A particle in a wavy disc with the harmonics 1, 2 and 4

A hard wall follows (ρ cos t, ρ sin t), with ρ = 1 + 0.3 cos t − 0.1 cos 2t − 0.05 cos 4t. Bound the lowest eigenvalue λ of the continuum −∇² inside.

Bounds, including those on the sums u and v, are rounded outwards (lower ones down, upper ones up). Percentages come from the printed bounds.

The area is 1.05125π, so Faber–Krahn gives λ ≥ 5.501. In polar coordinates, these two sums solve −∇²ψ = k²ψ exactly, for k = 2.35 and 2.43:

u = J₀(2.35r) + 0.76 J₁(2.35r) cos θ − 0.31 J₂(2.35r) cos 2θ + 0.32 J₃(2.35r) cos 3θ − 1.6 J₄(2.35r) cos 4θ + 2.5 J₅(2.35r) cos 5θ − 4.9 J₆(2.35r) cos 6θ
v = J₀(2.43r) + 0.94 J₁(2.43r) cos θ − 0.38 J₂(2.43r) cos 2θ + 0.41 J₃(2.43r) cos 3θ − 1.7 J₄(2.43r) cos 4θ + 2.4 J₅(2.43r) cos 5θ − 4.3 J₆(2.43r) cos 6θ

Along the part of the wall that symmetry doesn't repeat, with each term rounded to four decimals and left out if that gives zero:

t | r | u on the wall | v on the wall
0° | 1.150 | −0.1436 + 0.3350 − 0.1456 + 0.0814 − 0.1524 + 0.0687 − 0.0318 = 0.0117 | −0.1828 + 0.3868 − 0.1814 + 0.1114 − 0.1802 + 0.0763 − 0.0335 = −0.0034
15° | 1.178 | −0.1721 + 0.3083 − 0.1276 + 0.0604 − 0.0824 + 0.0198 = 0.0064 | −0.2102 + 0.3526 − 0.1585 + 0.0824 − 0.0972 + 0.0219 = −0.0090
30° | 1.235 | −0.2250 + 0.2467 − 0.0749 + 0.0954 − 0.0809 + 0.0467 = 0.0080 | −0.2602 + 0.2758 − 0.0924 + 0.1123 − 0.0895 + 0.0490 = −0.0050
45° | 1.262 | −0.2483 + 0.1890 − 0.0686 + 0.2041 − 0.0725 = 0.0037 | −0.2819 + 0.2085 − 0.0930 + 0.2398 − 0.0801 = −0.0067
60° | 1.225 | −0.2163 + 0.1455 + 0.0748 − 0.0919 + 0.0931 + 0.0452 − 0.0448 = 0.0056 | −0.2521 + 0.1634 + 0.0923 − 0.1250 + 0.1096 + 0.0500 − 0.0470 = −0.0088
75° | 1.139 | −0.1323 + 0.0882 + 0.1255 − 0.0565 − 0.0739 + 0.0637 = 0.0147 | −0.1719 + 0.1022 + 0.1564 − 0.0774 − 0.0875 + 0.0708 = −0.0074
90° | 1.050 | −0.0321 + 0.1368 − 0.1130 + 0.0193 = 0.0110 | −0.0736 + 0.1721 − 0.1342 + 0.0203 = −0.0154
105° | 0.984 | 0.0489 − 0.1058 + 0.1117 + 0.0412 − 0.0453 − 0.0331 = 0.0176 | 0.0072 − 0.1270 + 0.1414 + 0.0570 − 0.0540 − 0.0370 = −0.0124
120° | 0.925 | 0.1250 − 0.2126 + 0.0604 + 0.0505 + 0.0365 − 0.0129 − 0.0095 = 0.0374 | 0.0840 − 0.2579 + 0.0768 + 0.0700 + 0.0436 − 0.0145 − 0.0100 = −0.0080
135° | 0.838 | 0.2418 − 0.3109 + 0.0281 + 0.0514 + 0.0116 = 0.0220 | 0.2032 − 0.3816 + 0.0391 + 0.0616 + 0.0130 = −0.0647
150° | 0.715 | 0.4091 − 0.3795 − 0.0429 + 0.0144 + 0.0067 + 0.0022 = 0.0100 | 0.3760 − 0.4719 − 0.0553 + 0.0173 + 0.0076 + 0.0023 = −0.1240
165° | 0.599 | 0.5632 − 0.3987 − 0.0561 − 0.0116 − 0.0074 − 0.0009 = 0.0885 | 0.5370 − 0.5005 − 0.0727 − 0.0163 − 0.0089 − 0.0010 = −0.0624
180° | 0.550 | 0.6240 − 0.3955 − 0.0562 − 0.0130 − 0.0107 − 0.0022 − 0.0005 = 0.1459 | 0.6009 − 0.4980 − 0.0729 − 0.0182 − 0.0129 − 0.0025 − 0.0005 = −0.0041

A fine grid with a bound on the second derivative proves u ≥ 0.0014 and v ≤ −0.0031 on the whole wall. As v(0) = 1, a nodal domain of v lies inside, so λ ≤ 2.43² = 5.9049. If u were negative somewhere inside, that nodal domain would have the level 2.35², and so by Faber–Krahn an area of at least 1.047π. For r ≤ 0.1, |Jₘ(x)| ≤ (x/2)ᵐ/m! gives u ≥ J₀(0.235) − 0.092 > 0. The remaining area 1.04125π is too small. So u is positive, and by Barta λ ≥ 2.35² = 5.5225. Linear programs for the coefficients, which must leave a margin for the gaps in the grid, give:

highest order | lower | upper | gap/upper | time
0 | 3.62 | none found | – | 0.2 s
1 | 4.90 | 7.22 | 32% | 0.5 s
2 | 5.03 | 6.43 | 22% | 0.4 s
4 | 5.43 | 6.00 | 9.5% | 0.5 s
7 | 5.57 | 5.87 | 5.1% | 0.8 s
11 | 5.64 | 5.79 | 2.6% | 1.2 s
17 | 5.672 | 5.765 | 1.6% | 1.6 s

The best lower bound, 5.672, beats Faber–Krahn by 3.1%.